Anticommuting sets for a cluster–Ising model on an infinite triangular tube

Each site has a spin ½ with Pauli matrices X, Y, Z, and a string is a product of these. H is the sum of h over all shifts of the site numbers by multiples of 3. Enclose the ground-state energy per cell, e₀, for
  (a) h = −3Z₁X₄Z₅Z₆Z₇ − 3Z₂Z₄X₅Z₆Z₈ − 3Z₃Z₄Z₅X₆Z₉ − X₁X₂ − X₁X₃ − X₁X₄ − X₂X₃ − X₂X₅ − X₃X₆
  (b) h = −4Z₁X₄Z₅Z₆Z₇ − 4Z₂Z₄X₅Z₆Z₈ − 4Z₃Z₄Z₅X₆Z₉ + 2Y₁Y₂ + 2Y₁Y₃ + Y₁Y₄ + 2Y₂Y₃ + Y₂Y₅ + Y₃Y₆
  (c) h = −Z₁X₄Z₅Z₆Z₇ − Z₂Z₄X₅Z₆Z₈ − Z₃Z₄Z₅X₆Z₉ − 2Z₁Z₂ − 2Z₁Z₃ − 3Z₁Z₄ − 2Z₂Z₃ − 3Z₂Z₅ − 3Z₃Z₆

Bounds are rounded outwards (lower ones down, upper ones up). Percentages come from the rounded numbers as printed.

(a) Giving each term its own lowest eigenvalue, e₀ ≥ −15. After averaging the state over shifts, a string and its shifts have the same mean. These terms anticommute:
  Z₁X₄Z₅Z₆Z₇ with X₁X₂, X₁X₃, X₁X₄, X₂X₅, X₃X₆, X₄X₅, X₄X₆, X₄X₇, X₅X₈, X₆X₉, X₇X₈, X₇X₉, X₇X₁₀
  Z₂Z₄X₅Z₆Z₈ with X₁X₂, X₁X₄, X₂X₃, X₂X₅, X₃X₆, X₄X₅, X₄X₇, X₅X₆, X₅X₈, X₆X₉, X₇X₈, X₈X₉, X₈X₁₁
  Z₃Z₄Z₅X₆Z₉ with X₁X₃, X₁X₄, X₂X₃, X₂X₅, X₃X₆, X₄X₆, X₄X₇, X₅X₆, X₅X₈, X₆X₉, X₇X₉, X₈X₉, X₉X₁₂
  X₁X₄ with Z₄X₇Z₈Z₉Z₁₀
  X₂X₅ with Z₅Z₇X₈Z₉Z₁₁
  X₃X₆ with Z₆Z₇Z₈X₉Z₁₂
A sum Σ aP of mutually anticommuting strings squares to Σ a², so it is at least −√(Σ a²). Splitting the terms into such groups,
  −X₁X₄ − 3Z₁X₄Z₅Z₆Z₇ ≥ −√(1 + 9) = −√10
  −X₂X₅ − 3Z₂Z₄X₅Z₆Z₈ ≥ −√(1 + 9) = −√10
  −X₃X₆ − 3Z₃Z₄Z₅X₆Z₉ ≥ −√(1 + 9) = −√10
  −X₁X₂ − X₁X₃ − X₂X₃ ≥ −3 (term by term)
and e₀ ≥ −3 − 3√10 ≥ −12.4869.

Putting a = ⟨P⟩ gives Σ⟨P⟩² ≤ 1 on any such set. These inequalities can be added with weights, even where the sets overlap. The weighted sets
  1 × {Z₁X₄Z₅Z₆Z₇, X₁X₂}
  1 × {Z₁X₄Z₅Z₆Z₇, X₂X₅}
  1 × {Z₂Z₄X₅Z₆Z₈, X₁X₄}
  1 × {Z₂Z₄X₅Z₆Z₈, X₃X₆}
  1 × {Z₃Z₄Z₅X₆Z₉, X₁X₃}
  1 × {Z₃Z₄Z₅X₆Z₉, X₂X₃}
add up to 2⟨Z₁X₄Z₅Z₆Z₇⟩² + 2⟨Z₂Z₄X₅Z₆Z₈⟩² + 2⟨Z₃Z₄Z₅X₆Z₉⟩² + ⟨X₁X₂⟩² + ⟨X₁X₃⟩² + ⟨X₁X₄⟩² + ⟨X₂X₃⟩² + ⟨X₂X₅⟩² + ⟨X₃X₆⟩² ≤ 6. By Cauchy–Schwarz, with each squared coupling divided by its coefficient in that sum,
  ⟨h⟩² ≤ 6·(9/2 + 9/2 + 9/2 + 1 + 1 + 1 + 1 + 1 + 1) = 117,
so e₀ ≥ −3√13 ≥ −10.8167.

For an upper bound, take the uniform mixture with Z₁X₄Z₅Z₆Z₇ = Z₂Z₄X₅Z₆Z₈ = Z₃Z₄Z₅X₆Z₉ = 1, repeated every three sites. Only products of the fixed strings have nonzero means, so ⟨X₁X₂⟩ = ⟨X₁X₃⟩ = ⟨X₁X₄⟩ = ⟨X₂X₃⟩ = ⟨X₂X₅⟩ = ⟨X₃X₆⟩ = 0. This gives ⟨h⟩ = −3 − 3 − 3 = −9.

Hence −10.8167 ≤ e₀ ≤ −9, a gap of 20% of the trial energy's depth below the spectrum's mean (at 0). A ring of 12 sites gives −9.162 (uncertified).

(b) Term by term, e₀ ≥ −21. These terms anticommute:
  Z₁X₄Z₅Z₆Z₇ with Y₁Y₂, Y₁Y₃, Y₂Y₅, Y₃Y₆, Y₅Y₈, Y₆Y₉, Y₇Y₈, Y₇Y₉, Y₇Y₁₀
  Z₂Z₄X₅Z₆Z₈ with Y₁Y₂, Y₁Y₄, Y₂Y₃, Y₃Y₆, Y₄Y₇, Y₆Y₉, Y₇Y₈, Y₈Y₉, Y₈Y₁₁
  Z₃Z₄Z₅X₆Z₉ with Y₁Y₃, Y₁Y₄, Y₂Y₃, Y₂Y₅, Y₄Y₇, Y₅Y₈, Y₇Y₉, Y₈Y₉, Y₉Y₁₂
  Y₁Y₄ with Z₄X₇Z₈Z₉Z₁₀
  Y₂Y₅ with Z₅Z₇X₈Z₉Z₁₁
  Y₃Y₆ with Z₆Z₇Z₈X₉Z₁₂
Grouping the terms,
  2Y₁Y₂ − 4Z₁X₄Z₅Z₆Z₇ ≥ −√(4 + 16) = −2√5
  2Y₁Y₃ − 4Z₃Z₄Z₅X₆Z₉ ≥ −√(4 + 16) = −2√5
  2Y₂Y₃ − 4Z₂Z₄X₅Z₆Z₈ ≥ −√(4 + 16) = −2√5
  Y₁Y₄ + Y₂Y₅ + Y₃Y₆ ≥ −3 (term by term)
and e₀ ≥ −3 − 6√5 ≥ −16.4165.

The weighted sets
  2 × {Z₁X₄Z₅Z₆Z₇, Y₁Y₂}
  1 × {Z₁X₄Z₅Z₆Z₇, Y₂Y₅}
  1 × {Z₂Z₄X₅Z₆Z₈, Y₂Y₃}
  1 × {Z₂Z₄X₅Z₆Z₈, Y₁Y₄}
  1 × {Z₂Z₄X₅Z₆Z₈, Y₃Y₆}
  2 × {Z₃Z₄Z₅X₆Z₉, Y₁Y₃}
  1 × {Z₃Z₄Z₅X₆Z₉, Y₂Y₃}
add up to 3⟨Z₁X₄Z₅Z₆Z₇⟩² + 3⟨Z₂Z₄X₅Z₆Z₈⟩² + 3⟨Z₃Z₄Z₅X₆Z₉⟩² + 2⟨Y₁Y₂⟩² + 2⟨Y₁Y₃⟩² + ⟨Y₁Y₄⟩² + 2⟨Y₂Y₃⟩² + ⟨Y₂Y₅⟩² + ⟨Y₃Y₆⟩² ≤ 9. By Cauchy–Schwarz,
  ⟨h⟩² ≤ 9·(16/3 + 16/3 + 16/3 + 4/2 + 4/2 + 1 + 4/2 + 1 + 1) = 225,
so e₀ ≥ −15.

For an upper bound, take the uniform mixture with Z₁X₄Z₅Z₆Z₇ = Z₂Z₄X₅Z₆Z₈ = Z₃Z₄Z₅X₆Z₉ = 1, repeated every three sites. Then ⟨Y₁Y₂⟩ = ⟨Y₁Y₃⟩ = ⟨Y₁Y₄⟩ = ⟨Y₂Y₃⟩ = ⟨Y₂Y₅⟩ = ⟨Y₃Y₆⟩ = 0. This gives ⟨h⟩ = −4 − 4 − 4 = −12.

Hence −15 ≤ e₀ ≤ −12, a gap of 25% of the trial energy's depth below the spectrum's mean (at 0). A ring of 12 sites gives −12.659.

(c) Term by term, e₀ ≥ −18. These terms anticommute:
  Z₁X₄Z₅Z₆Z₇ with Z₁Z₄, Z₄Z₅, Z₄Z₆, Z₄Z₇
  Z₂Z₄X₅Z₆Z₈ with Z₂Z₅, Z₄Z₅, Z₅Z₆, Z₅Z₈
  Z₃Z₄Z₅X₆Z₉ with Z₃Z₆, Z₄Z₆, Z₅Z₆, Z₆Z₉
Grouping the terms,
  −3Z₁Z₄ − Z₁X₄Z₅Z₆Z₇ ≥ −√(9 + 1) = −√10
  −3Z₂Z₅ − Z₂Z₄X₅Z₆Z₈ ≥ −√(9 + 1) = −√10
  −3Z₃Z₆ − Z₃Z₄Z₅X₆Z₉ ≥ −√(9 + 1) = −√10
  −2Z₁Z₂ − 2Z₁Z₃ − 2Z₂Z₃ ≥ −6 (term by term)
and e₀ ≥ −6 − 3√10 ≥ −15.4869.

The weighted sets
  3 × {Z₁X₄Z₅Z₆Z₇, Z₁Z₄}
  2 × {Z₁X₄Z₅Z₆Z₇, Z₄Z₅}
  3 × {Z₂Z₄X₅Z₆Z₈, Z₂Z₅}
  2 × {Z₂Z₄X₅Z₆Z₈, Z₅Z₆}
  3 × {Z₃Z₄Z₅X₆Z₉, Z₃Z₆}
  2 × {Z₃Z₄Z₅X₆Z₉, Z₄Z₆}
add up to 5⟨Z₁X₄Z₅Z₆Z₇⟩² + 5⟨Z₂Z₄X₅Z₆Z₈⟩² + 5⟨Z₃Z₄Z₅X₆Z₉⟩² + 2⟨Z₁Z₂⟩² + 2⟨Z₁Z₃⟩² + 3⟨Z₁Z₄⟩² + 2⟨Z₂Z₃⟩² + 3⟨Z₂Z₅⟩² + 3⟨Z₃Z₆⟩² ≤ 15. By Cauchy–Schwarz,
  ⟨h⟩² ≤ 15·(1/5 + 1/5 + 1/5 + 4/2 + 4/2 + 9/3 + 4/2 + 9/3 + 9/3) = 234,
so e₀ ≥ −3√26 ≥ −15.2971.

For an upper bound, take the state (unnormalized, with Z = 1 on ↑), repeated every three sites:
  |↓↓↓⟩ on sites 1, 2 and 3, with ⟨Z₁⟩ = ⟨Z₂⟩ = ⟨Z₃⟩ = −1, ⟨Z₁Z₂⟩ = ⟨Z₁Z₃⟩ = ⟨Z₂Z₃⟩ = 1, ⟨X₁Z₂Z₃⟩ = ⟨Z₁X₂Z₃⟩ = ⟨Z₁Z₂X₃⟩ = 0
A term's mean is the product of its parts' means in the blocks. This gives ⟨h⟩ = −2 − 2 − 3·(−1)·(−1) − 2 − 3·(−1)·(−1) − 3·(−1)·(−1) = −15.

Hence −15.2971 ≤ e₀ ≤ −15, a gap of 2.0% of the trial energy's depth below the spectrum's mean (at 0). A ring of 12 sites gives −15.150.